A ring of 20 squares around 1/3 of a flux quantum

· A · · · · ·
B C D · · · ·
E F G H I J ·
K L ○ ○ M N O
· P Q R S T ·

A flux f = 1/3 threads the hole ○, and the lettered unit squares are field-free, with Neumann walls. Bound the lowest eigenvalue λ₁ of the continuum magnetic Laplacian.

Bounds, including those on the difference between two levels, are rounded outwards (lower ones down, upper ones up). Gaps and that difference come from the printed bounds.

For an upper bound, let ψ have constant modulus, and let its phase change only across the strips from the hole to the outside: H, Q and R of length 1; DG and KL of length 2; MNO of length 3. They add like resistors, to Σ1/length = 13/3, so λ₁ ≤ (2π/3)²/(20×13/3) ≤ 0.0507.

From below, split ψ into its means on the squares and a remainder, which costs at least π². That gives 1/λ₁ ≤ 1/a + 1/π², where a is the lowest level of the squares' graph Laplacian, with the phase 2π/3 on PQ. Less 0.0238, that matrix has these Gaussian pivots:

square | neighbours | diagonal | pivot
A | C | 0.9762 | 0.976
B | C E | 1.9762 | 1.976
C | A B D F | 3.9762 | 2.446
D | C G | 1.9762 | 1.567
E | B F K | 2.9762 | 2.338
F | C E G L | 3.9762 | 2.781
G | D F H | 2.9762 | 1.693
H | G I | 1.9762 | 1.385
I | H J M | 2.9762 | 2.254
J | I N | 1.9762 | 1.533
K | E L | 1.9762 | 1.350
L | F K P | 2.9762 | 1.076
M | I N S | 2.9762 | 2.365
N | J M O T | 3.9762 | 2.589
O | N | 0.9762 | 0.590
P | L Q | 1.9762 | 1.010
Q | P R | 1.9762 | 0.986
R | Q S | 1.9762 | 0.962
S | M R T | 2.9762 | 1.406
T | N S | 1.9762 | 0.00090

All 20 are positive, so a > 0.0238 and λ₁ ≥ 0.0237. On Crouzeix–Raviart triangles of diameter h:

h | edges | Liu's bound | linear Ritz | gap/Ritz | time
1 | 135 | 0.0260 | 0.0323 | 20% | 30 ms
1/2 | 510 | 0.0276 | 0.0302 | 8.6% | 50 ms
1/4 | 1980 | 0.02832 | 0.02932 | 3.4% | 0.1 s
1/8 | 7800 | 0.02861 | 0.02901 | 1.4% | 0.5 s

Given Liu's bound on a higher level, Lehmann–Goerisch with quartic elements encloses two.

f | graph bound | given | λ₁ | λ₂ | strips' bound
1/10 | 0.00223 | λ₃ ≥ 0.456 | 0.002717 to 0.002718 | 0.1528 to 0.1529 | 3π²/6500 ≤ 0.00456
1/5 | 0.00886 | λ₃ ≥ 0.468 | 0.01074 to 0.01075 | 0.1371 to 0.1372 | 3π²/1625 ≤ 0.0183
3/10 | 0.0194 | λ₃ ≥ 0.483 | 0.02360 to 0.02361 | 0.1155 to 0.1156 | 27π²/6500 ≤ 0.0410
1/3 | 0.0237 | λ₃ ≥ 0.487 | 0.02880 to 0.02881 | 0.1077 to 0.1078 | π²/195 ≤ 0.0507
2/5 | 0.0329 | λ₃ ≥ 0.494 | 0.04005 to 0.04006 | 0.09249 to 0.09250 | 12π²/1625 ≤ 0.0729
9/20 | 0.0397 | λ₃ ≥ 0.497 | 0.04813 to 0.04815 | 0.08261 to 0.08262 | 243π²/26000 ≤ 0.0923
1/2 | 0.0431 | λ₃ ≥ 0.498 | 0.05226 to 0.05227 | 0.07787 to 0.07789 | 3π²/260 ≤ 0.114

At f = 1/2 they avoid crossing by 0.0256 to 0.0257, and the lower quartic state has these probabilities, in percent and uncertified:

  · 9.2   ·   ·   ·   ·   ·
8.5 8.5 8.1   ·   ·   ·   ·
7.5 7.3 7.2 5.9 4.5 4.0   ·
6.3 5.1   ○   ○ 3.0 3.4 3.7
  · 2.6 0.7 0.2 1.6 2.7   ·